Quantum Max Cut on a graph with 14 vertices and 26 edges

On 14 qubits, hᵢⱼ = (1 − SWAPᵢⱼ)/2 projects on a singlet. Bound the top eigenvalue λ of Σ hᵢⱼ over the 26 edges 1–2, 1–4, 1–6, 2–3, 2–5, 2–7, 2–8, 3–4, 3–6, 4–5, 4–7, 4–8, 5–6, 6–7, 6–8, 6–14, 9–10, 9–13, 9–14, 10–11, 10–14, 11–12, 11–14, 12–13, 12–14, 13–14.

Bounds are rounded outwards (lower ones down, upper ones up). Percentages come from the printed bounds, and the share of λ that the cut achieves is rounded down.

Any state's score bounds λ from below. A maximum cut, {1,3,5,7,8,11,13,14} | {2,4,6,9,10,12}, misses 9–10, 11–14, 13–14, and scores 23/2 as a product state. Singlets on the matching 2–8, 4–7, 5–6, 9–13, 10–14, 11–12 leave 1/4 on the other edges, and score 6 + 20/4 = 11.

From above, a star of d edges has Σh ≤ (d+1)/2, so the positive parts of 2⟨h⟩ − 1 form a fractional matching. Its dual, yᵢ + yⱼ ≥ 1 with y = 1 on {2,4,6} and 1/2 on {9…14} (0 elsewhere), gives λ ≤ (26 + 6)/2 = 16.

Squares of Hermitian operators are nonnegative, and expand by h² = h and {hᵢⱼ, hᵢₖ} = (hᵢⱼ + hᵢₖ − hⱼₖ)/2. Images are under the 2400 symmetries generated by (10 13)(11 12), (9 10 11 12 13), (7 8), (5 7), (3 5), (2 4) and (1 3).
  (3 − (h₁,₂ + h₂,₃ + h₂,₅ + h₂,₇ + h₂,₈))² = 9 − 3(h₁,₂ + h₂,₃ + h₂,₅ + h₂,₇ + h₂,₈) − 0.5(h₁,₃ + h₁,₅ + h₁,₇ + h₁,₈ + h₃,₅ + h₃,₇ + h₃,₈ + h₅,₇ + h₅,₈ + h₇,₈), weight 56, 2 images
  (7 − 2(h₁,₆ + h₃,₆ + h₅,₆ + h₆,₇ + h₆,₈ + h₆,₁₄))² ≤ 49 − 14(h₁,₆ + h₃,₆ + h₅,₆ + h₆,₇ + h₆,₈ + h₆,₁₄) (non-edges dropped), weight 12
  (7 − 4(h₉,₁₀ + h₉,₁₃ + h₉,₁₄))² = 49 − 24(h₉,₁₀ + h₉,₁₃ + h₉,₁₄) − 8(h₁₀,₁₃ + h₁₀,₁₄ + h₁₃,₁₄), weight 3, 5 images
  (3 − 2(h₉,₁₀ + h₉,₁₄ + h₁₀,₁₄))² = 9 − 6(h₉,₁₀ + h₉,₁₄ + h₁₀,₁₄), weight 4, 5 images
The weighted sum is ≥ 0, with constant 2×56×9 + 12×49 + 5×3×49 + 5×4×9 = 2511. Dropping non-edges, each coefficient of −h should reach 168:
  10 edges like 1–2: 56×3 = 168
  1–6, 3–6, 5–6, 6–7, 6–8: 12×14 = 168
  6–14: 12×14 = 168
  9–10, 9–13, 10–11, 11–12, 12–13: 2×3×24 + 4×6 = 168
  9–14, 10–14, 11–14, 12–14, 13–14: 3×24 + 2×3×8 + 2×4×6 = 168
So λ ≤ 2511/168 < 14.9465.

Diagonalization certifies 14.4514 ≤ λ ≤ 14.4515. Measured from the lower end, the stars are 11% off and these squares 3.4%. At level k of a hierarchy, a semidefinite program finds the best sum of squares of degree-k polynomials in Paulis or swaps:
  Pauli level 1 (14 moments): λ ≤ 22.0521, 53% off
  swap level 1 (111 moments, 0.1 s): λ ≤ 14.5080, 0.39% off
  Pauli level 2 (111 moments, 0.2 s): λ ≤ 14.4701, 0.13% off

Uncertified ⟨h⟩ at swap level 1 (in brackets, one of several top eigenstates, symmetrized), for one edge of each symmetry class: 0.60 (0.60) on 1–2, 0.59 (0.59) on 1–6, 0.44 (0.42) on 6–14, 0.64 (0.62) on 9–10, 0.38 (0.39) on 9–14. The relaxation puts 4.040 on the 10 pairs within {9…13}, where a total spin ≥ 1/2 allows (5 − 1)(5 + 3)/8 = 4. That constraint alone gives 14.5041, closing 7% of the gap. Summed before rounding, the relaxation puts 3.199 on 9–10, 9–13, 10–11, 11–12, 12–13, whose top eigenvalue is ≈ 3.118. That constraint alone gives 14.4943, closing 24% of the gap.

Total spin 7 scores 0. For each lower total spin S, the top eigenvalue, and its bound from swap level 1 with ⟨hS²⟩ = S(S+1)⟨h⟩ imposed:
  S = 6, irrep [13,1], dimension 14 − 1 = 13: x/2 ≈ 4.238, where x³ − 14x² + 48x − 10 = 0; bound 4.239
  S = 5, irrep [12,2], dimension 91 − 14 = 77: 7.666; bound 7.766
  S = 4, irrep [11,3], dimension 364 − 91 = 273: 10.404; bound 10.553
  S = 3, irrep [10,4], dimension 1001 − 364 = 637: 12.213; bound 12.538
  S = 2, irrep [9,5], dimension 2002 − 1001 = 1001: 13.614; bound 13.863
  S = 1, irrep [8,6], dimension 3003 − 2002 = 1001: 14.451; bound 14.504
  S = 0, irrep [7,7], dimension 3432 − 3003 = 429: 13.736; bound 13.798
Only S = 1 has a bound reaching λ.

By the printed squares alone, the cut achieves 11.5/14.9465 ≥ 76.9% of λ.